Bazley's bounds for two particles on a 3-sphere, with Lorentzian repulsion

Two spin-½ fermions on the surface of a 3-sphere in ℝ⁴ have H = −½(∇₁² + ∇₂²) + V, with V = 2/(1 + r²) along the chord r, for unit radius. E is the lowest level of symmetry ³D°, whose states are functions of r times (x₁y₂ − x₂y₁)(z₁ + z₂) + (x₁z₂ − x₂z₁)(y₁ + y₂).

Bounds are rounded outwards (lower ones down, upper ones up). Gaps come from the printed numbers.

Write the state as f(r) times the free state with orbital momenta 1 and 2. On f, H = 11/2 + K + V, and means ⟨…⟩ have the weight r⁴(4 − r²)^(5/2) on [0, 2]. Here Krᵏ = ¼k(k + 10) rᵏ − k(k + 3) rᵏ⁻², so Kr² = −10 + 6r² and Kr⁴ = −28r² + 14r⁴. ⟨Krᵏ⟩ = 0 gives ⟨r²⟩ = 5/3, ⟨r⁴⟩ = 10/3, ⟨r⁶⟩ = 15/2, ⟨r⁸⟩ = 55/3 and ⟨r¹⁰⟩ = 143/3.

K has eigenfunctions f₀ = 1, f₁ = 1 − (3/5)r² and f₂ = 1 − (7/5)r² + (2/5)r⁴, at 0, 6 and 14, and ⟨f₁²⟩ = ⟨1 − (6/5)r² + (9/25)r⁴⟩ = 1 − 2 + 6/5 = 1/5 and ⟨f₂²⟩ = ⟨1 − (14/5)r² + (69/25)r⁴ − (28/25)r⁶ + (4/25)r⁸⟩ = 1 − 14/3 + 46/5 − 42/5 + 44/15 = 1/15. If P projects on the first n, Schwarz's inequality gives Bazley's V ≥ P(PV⁻¹P)⁻¹P. K plus this smaller operator is an n × n matrix with all other levels untouched, so its levels are lower bounds. V⁻¹ = (1 + r²)/2 needs
⟨f₀|1 + r²|f₀⟩ = ⟨1 + r²⟩ = 1 + 5/3 = 8/3
⟨f₀|1 + r²|f₁⟩ = ⟨1 + (2/5)r² − (3/5)r⁴⟩ = 1 + 2/3 − 2 = −1/3
⟨f₁|1 + r²|f₁⟩ = ⟨1 − (1/5)r² − (21/25)r⁴ + (9/25)r⁶⟩ = 1 − 1/3 − 14/5 + 27/10 = 17/30
⟨f₀|1 + r²|f₂⟩ = ⟨1 − (2/5)r² − r⁴ + (2/5)r⁶⟩ = 1 − 2/3 − 10/3 + 3 = 0
⟨f₁|1 + r²|f₂⟩ = ⟨1 − r² − (19/25)r⁴ + r⁶ − (6/25)r⁸⟩ = 1 − 5/3 − 38/15 + 15/2 − 22/5 = −1/10
⟨f₂|1 + r²|f₂⟩ = ⟨1 − (9/5)r² − (1/25)r⁴ + (41/25)r⁶ − (24/25)r⁸ + (4/25)r¹⁰⟩ = 29/150.
Normalized, V⁻¹ ≈ [[1.333, −0.3727, 0], [−0.3727, 1.417, −0.4330], [0, −0.4330, 1.450]], which is inverted before rounding.
n = 1 gives the level 2/(8/3) ≈ 0.750 < 6, so E − 11/2 ≥ 0.750.
For n = 2, inverting and adding K gives [[0.8095, 0.2130], [0.2130, 6.7619]], with lowest eigenvalue 3.7857 − √(2.9762² + 0.2130²) ≈ 0.802 < 14, so E − 11/2 ≥ 0.801.
For n = 3, inverting and adding K gives [[0.816, 0.236, 0.071], [0.236, 6.845, 0.252], [0.071, 0.252, 14.765]], with lowest eigenvalue 0.807 < 24, so E − 11/2 ≥ 0.806.

Rayleigh–Ritz in the same functions gives upper bounds. Here are the bounds on E − 11/2, with gaps relative to V's shift of this level, about 0.807.
n | lower | upper | gap
1 | 0.750 | 0.817 | 8.3%
2 | 0.8019 | 0.8075 | 0.69%
4 | 0.807031 | 0.807105 | 0.0092%
8 | 0.807102588 | 0.807102612 | 3.0×10⁻⁶%
16 | 0.80710261117 | 0.80710261118 | 1.2×10⁻⁹%
Altogether 6.30710261117 ≤ E ≤ 6.30710261118.